The C4–O5 π bond order in malonaldehyde enol from energy bounds alone

Malonaldehyde enol, C₃H₄O₂, has the SMILES O/C=C\C=O, whose order numbers its heavy atoms. It is held planar, with these (y, z) in Å: O1 (1.24, 1.24), C2 (−0.08, 1.16), C3 (−0.78, −0.01), C4 (−0.06, −1.26), O5 (1.18, −1.35), H on O1 (1.58, 0.29). The other hydrogens lie on the outer bisectors, with C–H = 1.09 Å. Ĥ is the Coulomb Hamiltonian of 6 π electrons (32 more are frozen) in 5 orbitals: π₁² π₂² π₃² of Hartree–Fock (RHF) in cc-pVDZ, and the 2 virtual π combinations closest to the STO-3G space. Its rounded integrals define a finite-basis problem, not the continuum one. Energies are in mEh, with totals counted from E(RHF) = −265.654 Eh. The Fock levels are π₁ −599 (59% on O1), π₂ −532 (52% on O5), π₃ −361 (53% on C3), π₄ 168 (37% on C2) and π₅ 351 (34% on C3). Percentages are uncertified weights of orbitals on atoms and, below, of vectors in excitations i → a of the RHF determinant (only the largest are listed).

ψ is the lowest of 50 ¹A′ states (in Cs), and A is the C4–O5 π bond order, ½(u†v + v†u) summed over spin, for their atomic p_x orbitals u and v. Operators are projected on these states. Atomic orbitals are the valence STO-3G functions, projected on the active orbitals and Löwdin-orthogonalized. Enclose ⟨A⟩ in ψ from the concavity of the lowest energy of Ĥ + λA, using a sharp floor under the second level and these trial states, found anew at each λ in fixed orbitals: Ritz vectors in the Hartree–Fock determinant's Krylov spaces. Bounds are rounded outwards. Widths are taken from the printed bounds; other table entries, intermediate steps and diagnostics use unrounded values.

As exceptions, the worked example's bounds on ⟨A⟩, its δ, each λ* and ratios quoted in the text come from the printed numbers. The Ritz bound U is rounded up, and Temple's L down.

Shell by shell, RHF gives 2×0.0599 (π₁) + 2×0.3855 (π₂) − 2×0.0318 (π₃) ≈ 0.827. A's spectrum lies between A₋ = −1 and A₊ = 1. With ψ as a trial state, the lowest ¹A′ level of Ĥ + λ(A − 0.83) obeys E₀(λ) ≤ E₀(0) + λ(⟨A⟩ − 0.83). So ⟨A⟩ is enclosed by a Ritz bound U ≥ E₀(0) and Temple's L = E − σ²/(β − E) ≤ E₀(±λ), where E and σ are a trial state's mean energy and spread. β is the second level (at λ = 0, 87% π₃ → π₄) rounded down, and is proved by an untimed Cholesky factorization after lifting the lowest state. λ is in mEh.

Krylov 4 (4 functions) has U = −40.84. At λ = 100, L = −44.162 − 21.986²/(211 + 44.162) ≈ −46.06, so ⟨A⟩ ≥ 0.83 + (−46.06 + 40.84)/100 ≈ 0.777. At λ = −100, L = −41.472 − 26.943²/(274 + 41.472) ≈ −43.78, so ⟨A⟩ ≤ 0.83 + (−40.84 + 43.78)/100 ≈ 0.860.
λ | E | σ | β | L | ⟨A⟩
−500 | −68.09 | 42.7 | 307 | −72.96 | ≤ 0.895
−200 | −45.11 | 29.6 | 290 | −47.74 | ≤ 0.865
−100 | −41.47 | 26.9 | 274 | −43.78 | ≤ 0.860
−50 | −40.73 | 25.7 | 264 | −42.90 | ≤ 0.872
−20 | −40.69 | 24.8 | 256 | −42.78 | ≤ 0.927
0 | −40.85 | 24.3 | 251 | −42.88 | –
20 | −41.16 | 23.7 | 245 | −43.14 | ≥ 0.715
50 | −41.95 | 22.9 | 234 | −43.86 | ≥ 0.769
100 | −44.16 | 22.0 | 211 | −46.06 | ≥ 0.777
200 | −52.58 | 23.0 | 128 | −55.52 | ≥ 0.756
500 | −128.25 | 64.5 | −138 | none | –

Summed over excited states, the uncertified curvature −E₀″(0) is χ = 2×0.124²/293 (87% π₃ → π₄) + 2×0.0779²/378 (32% π₂ → π₄) + 2×0.0924²/474 (52% π₃ → π₅) + 2×0.300²/987 (36% π₂² → π₄²) + … ≈ 0.000403. If the uncertainty δ = U − L(0) = 2.04 and χ stayed constant, ±λ would give a width of 2δ/λ + χλ, which is least, 0.081, at λ* = √(4.08/0.000403) ≈ 100. Of the actual 0.083, rounding aside, about 50% comes from curvature, 31% from the errors of L and the rest from the error of U. Upper bounds E cannot replace L: doing so at λ = ±2 would claim [0.81788, 0.81866], and miss the true 0.81888.

For each trial space, trying round λ in a range set by λ*, the excitation gap and A's spread, and with the width in units of 0.00835, the distance from RHF's 0.82723 to the uncertified true 0.81888:
trial | dimension | ms each | δ | λ* | best λ tried | lower | upper | width
RHF | 1 | <0.1 | 150 | 860 | 200, −500 | −0.9 | A₊ | 230
Krylov 2 | 2 | 0.1 | 15 | 270 | 100, −200 | 0.61 | 0.94 | 40
Krylov 4 | 4 | 0.2 | 2.0 | 100 | ±100 | 0.777 | 0.860 | 9.9
Krylov 6 | 6 | 0.4 | 0.12 | 24 | ±20 | 0.809 | 0.829 | 2.4
Krylov 8 | 8 | 0.5 | 0.0074 | 6.1 | ±5 | 0.8163 | 0.8214 | 0.61
Krylov 12 | 12 | 0.7 | 3.6×10⁻⁵ | 0.42 | ±0.5 | 0.81870 | 0.81905 | 0.042

From Krylov 4 to Krylov 12, δ shrinks 56000-fold and the width 240-fold. The RHF value, 0.8272297, is first excluded by Krylov 8, and Krylov 12 proves that correlation in this space lowers ⟨A⟩ by 0.00817 to 0.00853. Of the uncertified shift, −0.0083, changes of occupation (chiefly π₁ −0.012, π₂ −0.043, π₃ −0.046, π₄ +0.064 and π₅ +0.039) supply −0.0382. The other 0.0299 is off-diagonal, A_pq times the density matrix, with its largest terms from π₃–π₄ (2×0.130×0.0757 ≈ 0.020), π₂–π₄ (2×0.0996×0.0481 ≈ 0.0096) and π₂–π₅ (2×0.120×0.0280 ≈ 0.0067).

Varying C3–C4 (moving its two sides rigidly), with new orbitals but λ kept near its best value above, Krylov 12 gives:
C3–C4 | RHF value | β − U | δ | λ | lower | upper
1.30 Å | 0.7676 | 274 | 4.8×10⁻⁵ | ±0.5 | 0.76800 | 0.76844
1.44 Å | 0.8272 | 293 | 3.6×10⁻⁵ | ±0.5 | 0.81870 | 0.81905
1.60 Å | 0.8722 | 315 | 1.7×10⁻⁵ | ±0.2 | 0.85207 | 0.85232
1.70 Å | 0.8915 | 329 | 1.1×10⁻⁵ | ±0.2 | 0.86484 | 0.86503

So ⟨A⟩ rises at each step from 1.30 Å to 1.70 Å.